Temple's bound for an excited level of an electron and 7 charges in a centred hexagon

Centre 1 (charge 2) is at (0,0,0); centres 2–7 (charge −0.25) are at height z = 0, 4 from the z axis, at azimuths 0°, 60°, …, 300°. They are held fixed. An electron in ℝ³, at distances r₁, …, r₇ from them, has H = −½Δ − 2/r₁ + 0.25/r₂ + … + 0.25/r₇ in atomic units. We enclose the lowest level E that transforms like z under D₆h, about the centroid, from a trial function's mean ⟨H⟩ and variance σ².

Bounds are rounded outwards (lower ones down, upper ones up), and gaps come from the printed numbers. Each basis's ⟨H⟩ and Eckart's numerator are rounded up, and ρ and Eckart's denominator down.

The point group D₆h makes the sites within {2–7} equivalent. The distances, which the sums use unrounded, are
site | to 1 | to 2 | to 3 | to 4 | to 5 | to 6 | to 7 | others' charge/distance, summed
1 | 0 | 4 | 4 | 4 | 4 | 4 | 4 | −0.375
2 | 4 | 0 | 4 | 6.93 | 8 | 6.93 | 4 | 0.272

All trial functions below have E's symmetry. If ρ is at most the next level of that symmetry, then ⟨(H−E)(H−ρ)⟩ ≥ 0, so E ≥ ⟨H⟩ − σ²/(ρ − ⟨H⟩) once ⟨H⟩ < ρ. Birman–Schwinger with N Sturmian shells on each of the 7 sites and a bounded tail certifies these floors under the first three such levels:
N | lowest | second | third | time
2 | −0.481 | −0.223 | −0.223 | 6 ms
4 | −0.313 | −0.0819 | −0.0807 | 20 ms
6 | −0.235 | −0.0481 | −0.0413 | 30 ms
8 | −0.202 | −0.0431 | −0.0252 | 50 ms
12 | −0.178 | −0.0370 | −0.0166 | 0.3 s
18 | −0.1686 | −0.03224 | −0.01504 | 2.1 s
So take ρ = −0.0323.

Now give each site Gaussians with exponents 0.003×2.5ʲ, j = 0–16 for p, 0–7 for d and 2–5 for f, and keep their combinations of that symmetry; the interval integrals take 6.7 s. Temple uses the Ritz vector, and Lehmann's bound is Temple's maximized over the basis, which grows in j or in angular momentum, whichever gives the smaller σ². The split is the percentage of σ² within 0.2 of a site, from 0.2 to 2, and beyond 2 (uncertified).
basis | size | ⟨H⟩ | σ² ≤ | split | Temple | Lehmann | its gap/(−E)
p, j≤4 | 10 | −0.1212 | 0.0310 | 1/83/16 | −0.470 | −0.206 | 52%
p, j≤6 | 14 | −0.1619 | 0.0190 | 11/85/4 | −0.309 | −0.200 | 23%
p, j≤8 | 18 | −0.1641 | 0.00256 | 60/33/7 | −0.184 | −0.178 | 8.5%
p, j≤11 | 24 | −0.16414 | 0.000347 | 14/34/52 | −0.1668 | −0.1666 | 1.5%
pd, j≤11 | 32 | −0.16434 | 0.000185 | 27/31/42 | −0.1658 | −0.1656 | 0.77%
pdf, j≤11 | 44 | −0.164413 | 5.82×10⁻⁵ | 82/7/11 | −0.16486 | −0.16483 | 0.25%
pdf, j≤16 | 54 | −0.1644131 | 1.03×10⁻⁵ | 4/33/63 | −0.164492 | −0.164482 | 0.042%
In the last row Temple's bound is 1.03×10⁻⁵/0.132 ≈ 7.8×10⁻⁵ under ⟨H⟩, and beats the Sturmian floor −0.1686.

Raising the top exponent from 0.73 to 4.6 divides σ² by 7.4 and lifts Temple's bound by 0.13, while the unrounded ⟨H⟩ moves by 0.002. In the row p, j≤4, Lehmann's vector cuts Temple's error, measured from −0.1644131, 7.3-fold although only 15% of it is the wanted state; 84% is the last row's second Ritz state, at −0.0287.

Leaving out some of the 54 functions moves the two unrounded bounds as follows:
left out | ⟨H⟩ rises by | Lehmann falls by
j>8 | 3.2×10⁻⁵ | 0.012
exponents up to 0.0075 | 1.2×10⁻⁸ | 1.0×10⁻⁷
d | 6.0×10⁻⁶ | 9.0×10⁻⁵
f | 7.2×10⁻⁵ | 0.00075
those on {1} | 0.052 | 0.040
those on {2–7} | 3.1×10⁻⁵ | 0.00038

The second level's floor from N = 2, −0.223, is under E itself and can't serve as ρ. With ρ = −0.0819 from N = 4, Temple's last gap would be 0.00012 in place of 7.8×10⁻⁵. Lehmann's method with two levels under ρ = −0.0151 gives E ≥ −0.164474. Its floor for the second level of this symmetry, with the second Ritz value, puts that level in [−0.028785, −0.028713], which is [0.13562, 0.13577] above E. By Eckart's inequality, at most (⟨H⟩ − E)/(ρ − E) ≤ 6.1×10⁻⁵/0.132 ≤ 0.00047 of the last Ritz vector's squared norm lies outside the true state. Altogether −0.164474 ≤ E ≤ −0.1644131.